Which operators carry a lower bound: 5 electrons in 5 orbitals of CH₂=CHCH₂···CH₃···H with C1 1.93 Å from C5 and 1.48 Å from H13

The reacting complex CH₂=CHCH₂···CH₃···H, with C1 1.93 Å from C5 and 1.48 Å from H13, in a straight line. Bond lengths in Å: C1–H2 1.08. We keep 5 electrons in 5 atom-centred combinations of ROHF/6-31G orbitals of the doublet, and freeze the other 28. They are 1 = p(C1), 2 = sp(C5), 3 = s(H13), 4 = sp(C1→H2), 5 = s(H2).

Let a_p and b_p remove an up and a down electron from orbital p, and E_pq = a_p†a_q + b_p†b_q. Then H = Σ h_pq E_pq + ½ Σ (pq|rs) (E_pq E_rs − δ_qr E_ps) is defined by these rounded integrals, with h_pq = h_qp and (pq|rs) = (qp|rs) = (rs|pq). Any others are set to zero. That can drop small repulsion integrals, apart from their mean field, which we add to h. With that and the rounding, this H is only a model of the active space. Energies are in millihartree.
h11 = −1984, h22 = −1376, h33 = −1503, h44 = −2168, h55 = −1749, h12 = 164, h13 = −163, h14 = −30, h15 = −23, h23 = 14, h24 = −54, h25 = −9, h34 = −45, h35 = −13, h45 = −440
(11|11) = 678, (11|22) = 321, (11|33) = 351, (11|44) = 646, (11|55) = 387, (22|22) = 596, (22|33) = 171, (22|44) = 307, (22|55) = 246, (33|33) = 661, (33|44) = 316, (33|55) = 258, (44|44) = 803, (44|55) = 499, (55|55) = 829
(12|12) = 6, (13|13) = 9, (14|14) = 74, (15|15) = 4, (23|23) = 3, (24|24) = 2, (34|34) = 2, (45|45) = 14
(11|12) = 18, (11|13) = −24, (11|14) = 10, (11|23) = −10, (11|34) = 3, (11|45) = −12, (22|12) = 2, (22|13) = −13, (22|14) = −37, (22|15) = −7, (22|23) = −16, (22|24) = −3, (22|34) = 5, (22|35) = −2, (33|12) = 6, (33|13) = 7, (33|14) = 38, (33|15) = 8, (33|23) = −23, (33|24) = 2, (33|35) = 3, (44|12) = 19, (44|13) = −27, (44|14) = 3, (44|23) = −8, (44|24) = −8, (44|25) = 2, (44|34) = −3, (44|45) = 6, (55|12) = 3, (55|13) = −5, (55|14) = 6, (55|23) = −5, (55|24) = −2, (55|25) = 5, (55|35) = −4, (55|45) = 24
(12|13) = −2, (12|14) = 4, (12|24) = −2, (12|45) = −2, (13|14) = 7, (13|45) = 2, (14|15) = 2, (14|24) = 3, (14|34) = −5, (14|35) = 2

E₀ is the lowest energy of this finite-basis H for 5 electrons with total spin 1/2. ⟨H⟩ is linear in the moments γ_pq = ⟨E_pq⟩ and Γ(pq|rs) = ⟨E_pq E_rs⟩ − δ_qr γ_ps, the spin-free one- and two-electron reduced density matrices (RDMs). As H is real, we can take the state to be real, with γ_pq = γ_qp and Γ(pq|rs) = Γ(rs|pq) = Γ(qp|sr). Minimizing ⟨H⟩ over all values of the moments that meet a chosen set of necessary conditions is a semidefinite program, and gives a lower bound (the variational 2-RDM method, or bootstrap).

Our operators are the excitations E_pq, the triplet excitations M_pq = √6 b_p†a_q, the singlet pairs S_pq = b_q a_p + b_p a_q, the triplet pairs T_pq = √6 a_q a_p, the hole pairs S† and T†, and c_p = √2 a_p and c†. The square roots only clear fractions. Averaging a state over all directions of its spin leaves γ and Γ unchanged, so we always do so, for trial states too. Then γ and Γ determine the averages of our operators' products. Normal ordering gives
⟨M_pq†M_rs⟩ = 3δ_pr γ_qs − Γ(qp|rs) − 2Γ(qs|rp)
⟨S_pq†S_rs⟩ = Γ(pr|qs) + Γ(ps|qr)
For holes, add 2δ_pq w_rs + 2δ_rs w_pq − δ_ps w_rq − δ_rq w_ps to each Γ(pq|rs), where w = δ − γ.

The N-representability conditions that we impose are:
- Sum rules, two for the number of electrons and one for the total spin: Σ γ_pp = 5, Σ_r Γ(pq|rr) = 4γ_pq and Σ Γ(pq|qp) = −4.
- Box bounds: 0 ≤ γ_pp ≤ 2, 0 ≤ Γ(pp|qq) ≤ 4, and any other γ is within ±1 and Γ within ±2.
- ⟨A†A⟩ ≥ 0 for each single operator A above.
- The square O†O has ⟨O†O⟩ ≥ 0 for every real combination O of the operators in a chosen basis, so that their moment matrix ⟨A†B⟩ is positive semidefinite. It has a block for each type of operator, and the constant 1 counts as type E. Complete blocks give the P (S, T), Q (S†, T†) and G (E, M) conditions.

This H is small enough to diagonalize, so we do that first. To make a trial state, we take the main kets of the exact lowest state, and optimize and round their amplitudes. This trial state, which we don't normalize, gives an upper bound. In its kets, pq creates the singlet pair a_p†b_q† + a_q†b_p†, pp creates a_p†b_p†, and a lone p creates a_p†.
ψ = 50|33 44 2⟩ + 47|13 45 2⟩ + 46|33 45 2⟩ + 45|13 44 2⟩ + 45|22 44 3⟩ + 44|11 45 2⟩ − 44|12 45 3⟩ + 43|11 45 3⟩ + 42|22 45 3⟩ + 40|11 44 2⟩ − 40|12 44 3⟩ + 39|11 44 3⟩ + 34|11 55 2⟩ + 34|11 55 3⟩ + 33|13 55 2⟩ − 30|12 55 3⟩ + 29|33 55 2⟩ + 27|22 55 3⟩ − 23|33 44 1⟩ − 23|33 45 1⟩ + 20|22 44 1⟩ + 20|22 45 1⟩ − 16|33 55 1⟩ + 14|22 55 1⟩ − 10|22 33 4⟩ + 9|12 33 4⟩ + 9|12 33 5⟩ − 9|13 22 4⟩ − 8|13 22 5⟩ − 8|22 33 5⟩ − 7|11 22 4⟩ − 7|11 22 5⟩ − 6|11 23 5⟩ − 6|13 44 5⟩ + 6|15 22 3⟩ − 5|11 23 4⟩ − 5|11 33 4⟩ − 5|11 33 5⟩ − 5|11 44 5⟩ + 5|14 22 3⟩ + 4|11 24 3⟩ + 4|11 25 3⟩ + 4|13 55 4⟩ − 4|14 25 3⟩ − 4|25 44 3⟩ − 4|33 44 5⟩ + 3|11 55 4⟩ + 3|12 44 5⟩ + 3|24 55 3⟩
Its energy is U ≈ −6457.639, and its correlation energy, counted from the determinant of its most occupied natural orbitals, is 55. The orbitals hold 0.99, 1.00, 1.02, 1.12 and 0.86 electrons, each rounded separately. By the gap we mean U minus the lower bound, and by a gain or loss a rise or fall of the lower bound. We also use E₀ to judge our progress and decide when to stop.

We start with all 111 operators in the basis. The bound is then −6467.18, and the gap is 9.54. Adding the T1 and T2 conditions as well, ⟨O†O + OO†⟩ ≥ 0 for every cubic O, would leave 2.671. The question is which of our operators the bound needs, if we let the gap grow to a limit of about 25. Choices are made before rounding, and ties or very near ties are broken arbitrarily. Gains, losses and computed bounds follow from the rounded gaps, so a very small gain or loss shows as zero. Moments, matrix entries, weights and other diagnostics are each rounded from unrounded values, so they can disagree in the last digits, or show as zero when small. Numbers are computed in floating point unless they are called proved. Proved bounds are rounded outwards, and the windows between them come from the printed numbers, as do percentages. By the minimizer we mean the optimal moments, taken near their analytic centre if they aren't unique.

Leaving aside the smallest blocks:
block | operators | gap without it | gap with no other block
E | 26 | 54.7 | 79.0
M | 25 | 14.68 | 252.5
S | 15 | 11.38 | 1719
S† | 15 | 13.07 | 1815
T | 10 | 9.55 | 2693
T† | 10 | 9.54 | 2552

The dual solution is a certificate: it writes ⟨H⟩ as the bound plus nonnegative terms, such as weighted squares. A term's slack is its value in ψ, so the slacks add up to the gap and show where the bound, or ψ, falls short. In a tight certificate, an operator's square can therefore have a large weight only if the operator nearly annihilates ψ. A certificate's split into squares isn't unique, so squares that we quote in different places can come from different splits.

These are some of the certificate's main squares:
weight | operator | slack
409 | E44 − 0.33 E45 + 0.28 E11 − 1.59 + … | 0.7
255 | E55 + 0.46 E45 − 0.37 E54 − 1.03 + … | 0.3
120 | E11 + 0.32 E33 − 0.31 E21 − 1.32 + … | 0.5
80 | M44 − 0.47 M45 + 0.41 M54 + 0.27 M55 + … | 0.7
68 | S33† + 0.57 S13† + 0.34 S23† + 0.21 S12† + … | 0.4
37 | S45† + 0.7 S44† + 0.54 S55† + 0.29 S11† + … | 0.3
27 | S45 − 0.69 S55 − 0.58 S44 − 0.49 S11 + … | 0.2
22 | M11 + 0.78 M31 − 0.75 M13 − 0.69 M21 + … | 0.7
The operator E44 − 1.1 E45 takes an electron from the antibonding combination of sp(C1→H2) and s(H2), φ4 − 1.1φ5 (where φ_p is orbital p), which holds only 0.02 electrons. So its square averages to only 0.058 in ψ, against 1.7 for E44 alone.
The operator E55 − 0.9 E54 takes an electron from the antibonding combination of s(H2) and sp(C1→H2), φ5 − 0.9φ4, which holds only 0.02 electrons. So its square averages to only 0.058 in ψ, against 1.1 for E55 alone.
The operator M44 + 0.9 M54 puts an electron into the bonding combination of sp(C1→H2) and s(H2), φ4 + 0.9φ5, which already holds 1.96 electrons. So its square averages to only 0.092 in ψ, against 1.7 for M44 alone.

We first remove the whole of blocks T, T†, c and c†, which leaves a gap of 9.55. We then try removing each operator in turn, and drop E22, M15, M25, M41, M52 and M53, which add little. That leaves a gap of 9.60. From here we remove one operator at a time. Removing an operator is like adding an infinite ε to its diagonal entry in the moment matrix. As ε grows, the bound falls at the rate Z, the operator's diagonal entry in the certificate's Gram matrix. But Z shrinks as other operators take over, at first over the range r = −Z/(dZ/dε). So Zr is a rough guide to the loss. It is usually too low, and far too low if the others can't take over fully. One extra solve gives Z and r for every operator, from the interior-point solver's Hessian on the central path at a barrier weight of gap/200. The first time, we try every removal by solving again. After that we try the four with the least Zr, five at random, and those that lost least when last tried. We take the one that loses least, and the tables show it with a random sample of the others that we tried.

Next we remove these, with the gap after each: S25† → 9.63; S35† → 9.64; M35 → 9.69; M14 → 9.73.

With 71 operators left, the gap is 9.73. We try 12 removals, and show 7.
operator | Z | r | Zr | loss
M42 | 0.41 | 0.26 | 0.11 | 0.13
M51 | 0.36 | 0.22 | 0.079 | 0.07
S15 | 5.9 | 0.015 | 0.089 | 0.11
S24 | 10 | 0.016 | 0.16 | 0.11
S34 | 9.1 | 0.018 | 0.16 | 0.15
S45 | 40 | 0.0088 | 0.35 | 0.78
S15† | 2.8 | 0.026 | 0.073 | 0.10
We remove M51, which moves an electron from p(C1) to s(H2) and flips its spin.

Next we remove these, with the gap after each: M43 → 9.87; S24 → 9.94.

With 68 operators left, the gap is 9.94. We try 12 removals, and show 6.
operator | Z | r | Zr | loss
E52 | 28 | 0.050 | 1.4 | 1.16
M42 | 0.53 | 0.55 | 0.29 | 0.54
S14 | 6.8 | 0.015 | 0.10 | 0.09
S23 | 18 | 0.014 | 0.25 | 0.39
S25 | 3.4 | 0.077 | 0.26 | 0.59
S14† | 7.8 | 0.013 | 0.10 | 0.25
We remove S14, which takes a singlet pair from p(C1) and sp(C1→H2). That makes the constant matter more: its loss rises from 2.65 to 5.56.
The new minimizer has Γ(13|45) = 0.602 (0.629 in ψ; coefficient 4 in ⟨H⟩, counting every term with this moment) and Γ(35|53) = −0.477 (−0.445 in ψ; coefficient 0 in ⟨H⟩). For A = S35, B = S14, C = S34 and D = S15,
⟨A†A⟩ = Γ(33|55) + Γ(35|53) = 0.384
⟨A†B⟩ = Γ(13|45) + Γ(15|43) = 0.277, ⟨B†B⟩ = Γ(11|44) + Γ(14|41) = 0.481
⟨A†C⟩ = Γ(33|45) + Γ(34|53) = 0.477, ⟨B†C⟩ = Γ(13|44) + Γ(14|43) = 0.387, ⟨C†C⟩ = Γ(33|44) + Γ(34|43) = 0.604
⟨A†D⟩ = Γ(13|55) + Γ(15|53) = 0.292, ⟨B†D⟩ = Γ(11|45) + Γ(14|51) = 0.486, ⟨C†D⟩ = Γ(13|54) + Γ(14|53) = 0.364, ⟨D†D⟩ = Γ(11|55) + Γ(15|51) = 0.510
So O = A + 0.9B − 0.9C − 0.8D has ⟨O†O⟩ = −0.041, against 0.015 in ψ.

Next we remove these, with the gap after each: S34 → 10.11; S15† → 10.22; S15 → 10.28.

With 64 operators left, the gap is 10.28. We try 10 removals, and show 6.
operator | Z | r | Zr | loss
E11 | 213 | 0.0079 | 1.7 | 49.3
E43 | 28 | 0.073 | 2.0 | 3.43
E52 | 30 | 0.060 | 1.8 | 1.34
M33 | 1.3 | 0.11 | 0.14 | 0.35
S55 | 17 | 0.011 | 0.19 | 0.18
S55† | 10 | 0.018 | 0.18 | 0.19
We remove S55, which takes a singlet pair from s(H2). That makes E55 matter more: its loss rises from 18.38 to 79.9.
The new minimizer has Γ(45|45) = 0.373 (0.387 in ψ; coefficient 14 in ⟨H⟩) and Γ(55|55) = 0.274 (0.286 in ψ). For A = S45, B = S55, C = S44 and D = S23,
⟨A†A⟩ = Γ(44|55) + Γ(45|54) = 1.1523
⟨A†B⟩ = 2Γ(45|55) = 0.79184, ⟨B†B⟩ = 2Γ(55|55) = 0.5486
⟨A†C⟩ = 2Γ(44|45) = 1.0964, ⟨B†C⟩ = 2Γ(45|45) = 0.7457, ⟨C†C⟩ = 2Γ(44|44) = 1.068
⟨A†D⟩ = Γ(24|35) + Γ(25|34) = −0.0014, ⟨B†D⟩ = 2Γ(25|35) = 0.0177, ⟨C†D⟩ = 2Γ(24|34) = 0.037, ⟨D†D⟩ = Γ(22|33) + Γ(23|32) = 0.22
So O = A − 0.9B − 0.4C + 0.1D has ⟨O†O⟩ = −0.0022, against 0.0040 in ψ.

Next we remove these, with the gap after each: S55† → 10.68; M22 → 10.90; S14† → 11.20; M55 → 11.49.

With 59 operators left, the gap is 11.49. We try 9 removals, and show 5.
operator | Z | r | Zr | loss
M33 | 1.4 | 0.12 | 0.17 | 0.35
M34 | 0.22 | 1.1 | 0.24 | 0.38
M42 | 0.18 | 0.92 | 0.17 | 0.23
S12 | 27 | 0.057 | 1.5 | 1.00
S23† | 21 | 0.017 | 0.36 | 0.58
We remove M42, which moves an electron from sp(C5) to sp(C1→H2) and flips its spin. That makes the constant matter more: its loss rises from 40.3 to 53.7.
The new minimizer has Γ(44|55) = 0.593 (0.572 in ψ) and Γ(45|54) = 0.583 (0.562 in ψ; coefficient 14 in ⟨H⟩). For A = M45, B = M44 and C = M42,
⟨A†A⟩ = 3γ55 − 2Γ(44|55) − Γ(45|54) = 0.8261
⟨A†B⟩ = 3γ45 − 3Γ(44|45) = 1.2084, ⟨B†B⟩ = 3γ44 − 3Γ(44|44) = 1.778
⟨A†C⟩ = 3γ25 − Γ(24|45) − 2Γ(25|44) = 0.019, ⟨B†C⟩ = 3γ24 − 3Γ(24|44) = 0.206, ⟨C†C⟩ = 3γ22 − 2Γ(22|44) − Γ(24|42) = 1.28
So O = A − 0.7B + 0.1C has ⟨O†O⟩ = −0.0067, against 0.013 in ψ.

With 58 operators left, the gap is 11.72. We try 9 removals, and show 7.
operator | Z | r | Zr | loss
E31 | 18 | 0.024 | 0.43 | 1.93
M12 | 6.6 | 0.088 | 0.58 | 0.90
M33 | 1.5 | 0.12 | 0.18 | 0.41
M34 | 0.21 | 1.1 | 0.23 | 0.40
S12 | 27 | 0.056 | 1.5 | 1.00
S33 | 35 | 0.014 | 0.49 | 0.52
S45 | 10 | 0.028 | 0.28 | 0.34
We remove S45, which takes a singlet pair from sp(C1→H2) and s(H2). That makes E45 matter more: its loss rises from 63.7 to 100.2.

Next we remove these, with the gap after each: S23 → 12.31; S11 → 12.62.

With 55 operators left, the gap is 12.62. We try 9 removals, and show 7.
operator | Z | r | Zr | loss
M12 | 3.3 | 0.10 | 0.33 | 0.52
M13 | 7.5 | 0.077 | 0.58 | 0.99
M33 | 1.6 | 0.14 | 0.22 | 0.45
M34 | 0.23 | 1.1 | 0.25 | 0.41
S44 | 0.37 | 0.69 | 0.26 | 0.42
S13† | 28 | 0.072 | 2.0 | 1.78
S45† | 13 | 0.057 | 0.74 | 1.26
We remove M34, which moves an electron from sp(C1→H2) to s(H13) and flips its spin.
The new minimizer has Γ(44|55) = 0.593 (0.572 in ψ) and Γ(45|54) = 0.587 (0.562 in ψ; coefficient 14 in ⟨H⟩). For A = M44, B = M54, C = M24 and D = M34,
⟨A†A⟩ = 3γ44 − 3Γ(44|44) = 1.786
⟨A†B⟩ = −3Γ(44|45) = −1.6486, ⟨B†B⟩ = 3γ44 − 2Γ(44|55) − Γ(45|54) = 1.577
⟨A†C⟩ = −3Γ(24|44) = −0.246, ⟨B†C⟩ = −Γ(24|45) − 2Γ(25|44) = −0.057, ⟨C†C⟩ = 3γ44 − 2Γ(22|44) − Γ(24|42) = 1.64
⟨A†D⟩ = −3Γ(34|44) = −0.150, ⟨B†D⟩ = −Γ(34|45) − 2Γ(35|44) = −0.056, ⟨C†D⟩ = −2Γ(23|44) − Γ(24|43) = 0.04, ⟨D†D⟩ = 3γ44 − 2Γ(33|44) − Γ(34|43) = 1.60
So O = A + B + 0.17C + 0.12D has ⟨O†O⟩ = −0.015, against 0.013 in ψ.

With 54 operators left, the gap is 13.03. We try 10 removals, and show 8.
operator | Z | r | Zr | loss
E24 | 36 | 0.29 | 10 | 19.5
E25 | 40 | 0.19 | 7.6 | 11.51
E54 | 46 | 0.19 | 8.7 | 27.1
M12 | 3.2 | 0.10 | 0.32 | 0.53
M23 | 3.1 | 0.13 | 0.40 | 0.70
M33 | 1.5 | 0.14 | 0.21 | 0.40
S44 | 0.36 | 0.70 | 0.25 | 0.41
S34† | 2.2 | 0.41 | 0.90 | 1.45
We remove M33, which flips the spin in s(H13). That makes M11 matter more: its loss rises from 2.77 to 5.09.

Next we remove S44, which leaves a gap of 13.81.

With 52 operators left, the gap is 13.81. We try 12 removals, and show 8.
operator | Z | r | Zr | loss
E31 | 21 | 0.051 | 1.1 | 5.12
E32 | 26 | 0.036 | 0.94 | 4.45
E33 | 118 | 0.0034 | 0.40 | 84.7
M12 | 4.6 | 0.12 | 0.55 | 0.86
M13 | 4.3 | 0.10 | 0.43 | 0.61
M23 | 1.4 | 0.18 | 0.25 | 0.38
M24 | 0.54 | 0.94 | 0.51 | 0.92
S33 | 44 | 0.026 | 1.1 | 0.36
We remove S33, which takes a singlet pair from s(H13). That makes E33 matter more: its loss rises from 84.7 to 127.3.
The new minimizer has Γ(12|31) = −0.414 (−0.380 in ψ; coefficient −4 in ⟨H⟩) and Γ(33|33) = 0.264 (0.275 in ψ). For A = S33, B = S13, C = S12 and D = S22,
⟨A†A⟩ = 2Γ(33|33) = 0.527
⟨A†B⟩ = 2Γ(13|33) = 0.7194, ⟨B†B⟩ = Γ(11|33) + Γ(13|31) = 1.040
⟨A†C⟩ = 2Γ(13|23) = 0.017, ⟨B†C⟩ = Γ(11|23) + Γ(12|31) = −0.211, ⟨C†C⟩ = Γ(11|22) + Γ(12|21) = 0.973
⟨A†D⟩ = 2Γ(23|23) = −0.085, ⟨B†D⟩ = 2Γ(12|32) = 0.005, ⟨C†D⟩ = 2Γ(12|22) = −0.641, ⟨D†D⟩ = 2Γ(22|22) = 0.466
So O = A − 0.8B − 0.6C − 0.6D has ⟨O†O⟩ = −0.018, against 0.020 in ψ.

With 51 operators left, the gap is 14.17. We try 12 removals, and show 8.
operator | Z | r | Zr | loss
E11 | 208 | 0.016 | 3.3 | 144.9
E34 | 37 | 0.29 | 11 | 24.5
E45 | 97 | 0.56 | 54 | 111.4
M13 | 4.3 | 0.12 | 0.52 | 0.90
M23 | 1.5 | 0.22 | 0.33 | 0.45
S25 | 3.0 | 0.27 | 0.81 | 0.84
S35 | 0.95 | 0.43 | 0.41 | 0.63
S23† | 46 | 0.077 | 3.5 | 2.28
We remove M23, which moves an electron from s(H13) to sp(C5) and flips its spin. That makes M31 matter more: its loss rises from 2.72 to 4.09.

Next we remove M13, which leaves a gap of 15.10.

With 49 operators left, the gap is 15.10. We try 9 removals.
operator | Z | r | Zr | loss
1 | 1757 | 0.00053 | 0.93 | 85.8
E12 | 17 | 0.045 | 0.77 | 13.24
E23 | 21 | 0.052 | 1.1 | 7.29
E25 | 44 | 0.24 | 11 | 24.0
E31 | 45 | 0.62 | 28 | 64.1
M24 | 0.50 | 1.0 | 0.50 | 0.77
S13 | 0.94 | 0.61 | 0.57 | 0.78
S22 | 55 | 0.066 | 3.6 | 1.41
S35 | 0.90 | 0.40 | 0.36 | 0.56
We remove S35, which takes a singlet pair from s(H13) and s(H2).

With 48 operators left, the gap is 15.66. We try 12 removals, and show 5.
operator | Z | r | Zr | loss
E34 | 44 | 0.80 | 35 | 33.6
M12 | 3.1 | 0.33 | 1.0 | 1.69
M21 | 6.8 | 0.49 | 3.3 | 4.30
S12 | 23 | 0.089 | 2.0 | 0.85
S13 | 0.83 | 0.52 | 0.43 | 0.53
We remove S13, which takes a singlet pair from p(C1) and s(H13).
The new minimizer has Γ(12|22) = −0.330 (−0.316 in ψ; coefficient 4 in ⟨H⟩). For A = S22, B = S12, C = S25 and D = S13,
⟨A†A⟩ = 2Γ(22|22) = 0.462
⟨A†B⟩ = 2Γ(12|22) = −0.6608, ⟨B†B⟩ = Γ(11|22) + Γ(12|21) = 0.991
⟨A†C⟩ = 2Γ(22|25) = 0.082, ⟨B†C⟩ = Γ(12|25) + Γ(15|22) = 0.015, ⟨C†C⟩ = Γ(22|55) + Γ(25|52) = 0.40
⟨A†D⟩ = 2Γ(12|32) = 0.016, ⟨B†D⟩ = Γ(11|23) + Γ(12|31) = −0.212, ⟨C†D⟩ = Γ(12|35) + Γ(15|32) = −0.02, ⟨D†D⟩ = Γ(11|33) + Γ(13|31) = 1.02
So O = A + 0.7B − 0.2C + 0.1D has ⟨O†O⟩ = −0.014, against 0.010 in ψ.

With 47 operators left, the gap is 16.19. We try 10 removals, and show 5.
operator | Z | r | Zr | loss
E14 | 95 | 0.093 | 8.8 | 12.65
E43 | 35 | 0.38 | 13 | 35.6
E53 | 37 | 0.26 | 10 | 25.1
M24 | 0.57 | 1.0 | 0.57 | 0.98
S25 | 1.5 | 0.20 | 0.30 | 0.29
We remove S25, which takes a singlet pair from sp(C5) and s(H2).
The new minimizer has Γ(12|22) = −0.331 (−0.316 in ψ; coefficient 4 in ⟨H⟩) and Γ(22|22) = 0.223 (0.236 in ψ). For A = S22, B = S12 and C = S25,
⟨A†A⟩ = 2Γ(22|22) = 0.446
⟨A†B⟩ = 2Γ(12|22) = −0.663, ⟨B†B⟩ = Γ(11|22) + Γ(12|21) = 0.984
⟨A†C⟩ = 2Γ(22|25) = 0.087, ⟨B†C⟩ = Γ(12|25) + Γ(15|22) = 0.02, ⟨C†C⟩ = Γ(22|55) + Γ(25|52) = 0.39
So O = A + 0.7B − 0.2C has ⟨O†O⟩ = −0.025, against 0.024 in ψ.

Next we remove these, with the gap after each: S12 → 16.51; S22 → 16.51.

With 44 operators left, the gap is 16.51. We try 10 removals, and show 6.
operator | Z | r | Zr | loss
1 | 4861 | 0.032 | 156 | 178.1
E45 | 95 | 0.51 | 48 | 121.2
E51 | 36 | 0.47 | 17 | 30.9
M11 | 16 | 0.45 | 7.2 | 5.24
M24 | 0.61 | 1.0 | 0.61 | 1.07
S24† | 2.2 | 0.31 | 0.68 | 1.20
We remove M24, which moves an electron from sp(C1→H2) to sp(C5) and flips its spin.
The new minimizer has Γ(44|55) = 0.61 (0.57 in ψ) and Γ(24|44) = 0.094 (0.068 in ψ; coefficient −16 in ⟨H⟩). For A = M54, B = M44 and C = M24,
⟨A†A⟩ = 3γ44 − 2Γ(44|55) − Γ(45|54) = 1.561
⟨A†B⟩ = −3Γ(44|45) = −1.664, ⟨B†B⟩ = 3γ44 − 3Γ(44|44) = 1.799
⟨A†C⟩ = −Γ(24|45) − 2Γ(25|44) = −0.09, ⟨B†C⟩ = −3Γ(24|44) = −0.28, ⟨C†C⟩ = 3γ44 − 2Γ(22|44) − Γ(24|42) = 1.66
So O = A + 0.9B + 0.2C has ⟨O†O⟩ = −0.047, against 0.039 in ψ.

With 43 operators left, the gap is 17.58. We try 9 removals, and show 8.
operator | Z | r | Zr | loss
E11 | 328 | 0.26 | 85 | 296
E21 | 39 | 0.76 | 30 | 48.7
E44 | 563 | 0.12 | 68 | 262.5
E51 | 37 | 0.59 | 22 | 34.0
S24† | 1.7 | 0.35 | 0.60 | 0.97
S34† | 1.9 | 0.38 | 0.72 | 1.20
S44† | 20 | 0.038 | 0.76 | 2.14
S45† | 8.1 | 0.081 | 0.66 | 1.23
We remove S24†, which puts a singlet pair into sp(C5) and sp(C1→H2). That makes the constant matter more: its loss rises from 204.7 to 293.
The new minimizer has Γ(12|12) = 0.14 (0.18 in ψ; coefficient 6 in ⟨H⟩) and γ24 = 0.17 (0.13 in ψ; coefficient −108 in ⟨H⟩). For A = S22†, B = S12†, C = S11† and D = S24†,
⟨A†A⟩ = 4 − 4γ22 + 2Γ(22|22) = 0.4581
⟨A†B⟩ = −2γ12 + 2Γ(12|22) = 0.6234, ⟨B†B⟩ = 2 − γ11 − γ22 + Γ(11|22) + Γ(12|21) = 0.977
⟨A†C⟩ = 2Γ(12|12) = 0.276, ⟨B†C⟩ = −2γ12 + 2Γ(11|12) = 0.631, ⟨C†C⟩ = 4 − 4γ11 + 2Γ(11|11) = 0.736
⟨A†D⟩ = −2γ24 + 2Γ(22|24) = −0.158, ⟨B†D⟩ = −γ14 + Γ(12|24) + Γ(14|22) = −0.075, ⟨C†D⟩ = 2Γ(12|14) = −0.034, ⟨D†D⟩ = 2 − γ22 − γ44 + Γ(22|44) + Γ(24|42) = 0.47
So O = A − 0.85B + 0.4C + 0.2D has ⟨O†O⟩ = −0.011, against 0.034 in ψ.

Next we remove these, with the gap after each: S45† → 19.56; S44† → 20.41.

With 40 operators left, the gap is 20.41. We try 8 removals, and show 6.
operator | Z | r | Zr | loss
E23 | 14 | 0.064 | 0.90 | 7.78
E32 | 28 | 0.069 | 1.9 | 11.3
E53 | 42 | 0.34 | 14 | 27.1
E54 | 52 | 0.47 | 24 | 56.1
S23† | 43 | 0.11 | 4.7 | 2.79
S34† | 1.5 | 0.37 | 0.56 | 0.92
We remove S34†, which puts a singlet pair into s(H13) and sp(C1→H2).

With 39 operators left, the gap is 21.33. We try 10 removals, and show 7.
operator | Z | r | Zr | loss
E13 | 28 | 0.23 | 6.4 | 17.9
E32 | 22 | 0.062 | 1.4 | 10.5
E42 | 47 | 0.73 | 34 | 57.5
M12 | 3.2 | 0.38 | 1.2 | 2.36
M32 | 3.6 | 0.53 | 1.9 | 3.62
M45 | 40 | 0.47 | 19 | 24.2
S23† | 42 | 0.10 | 4.2 | 2.27
We remove S23†, which puts a singlet pair into sp(C5) and s(H13).

Every removal that we try now would take the gap past our limit, so we stop. A check of all the removals shows that the cheapest, of M12, would raise it to 25.93. We end with these 38 operators, for which the bound is −6481.24 and the gap is 23.60:
Block E: all but E22
Block M: M11, M12, M21, M31, M32, M44, M45, M54
Block S†: S11†, S12†, S13†, S22†, S33†

Losses don't add. Two operators that can stand in for each other lose more together than the sum, and two that need each other lose less. We try a random 40 of the 525 pairs that share an orbital or a block. These are the three that lose most relative to the sum, the two that lose least, and one more at random:
A | B | without A | without B | without both
1 | E55 | 378 | 536 | 680
E15 | E41 | 29.9 | 183.4 | 220.0
E34 | M32 | 42.1 | 3.34 | 54.0
E42 | M54 | 57.4 | 13.7 | 87.5
E54 | M54 | 53.7 | 13.7 | 86.5
S13† | S33† | 9.2 | 11.9 | 12.0

The sum-of-squares certificate for the conditions that we chose, rounded to rational numbers and verified in exact arithmetic, proves E₀ ≥ −6481.24. These are some of its main squares:
weight | operator | slack
608 | E44 + 0.54 E55 + 0.53 E11 − 2.35 + … | 2.1
356 | E33 + 0.32 E11 − 0.29 E31 − 1.61 + … | 3.0
299 | E55 + 0.51 E45 − 0.31 E54 − 1.16 + … | 0.9
143 | E11 + 0.3 E12 − 0.29 E13 − 1.01 + … | 0.9
118 | E41 + 0.39 E51 + 0.29 E14 + 0.27 E53 + … | 3.4
60 | M44 − 0.92 M45 + 0.44 M54 + 0.27 M31 + … | 1.4
The sum E44 + E55 counts the electrons in sp(C1→H2) and s(H2) together, and that number fluctuates much less than its parts: its variance is 0.024 in ψ, against 0.41 for E44 alone.

With the trial state, we have proved −6481.24 ≤ E₀ ≤ −6457.63, a window of 23.61, or 43% of ψ's correlation energy. Our earlier diagonalization gave E₀ ≈ −6459.81, so the lower bound is off by 21.43 and the upper by 2.18.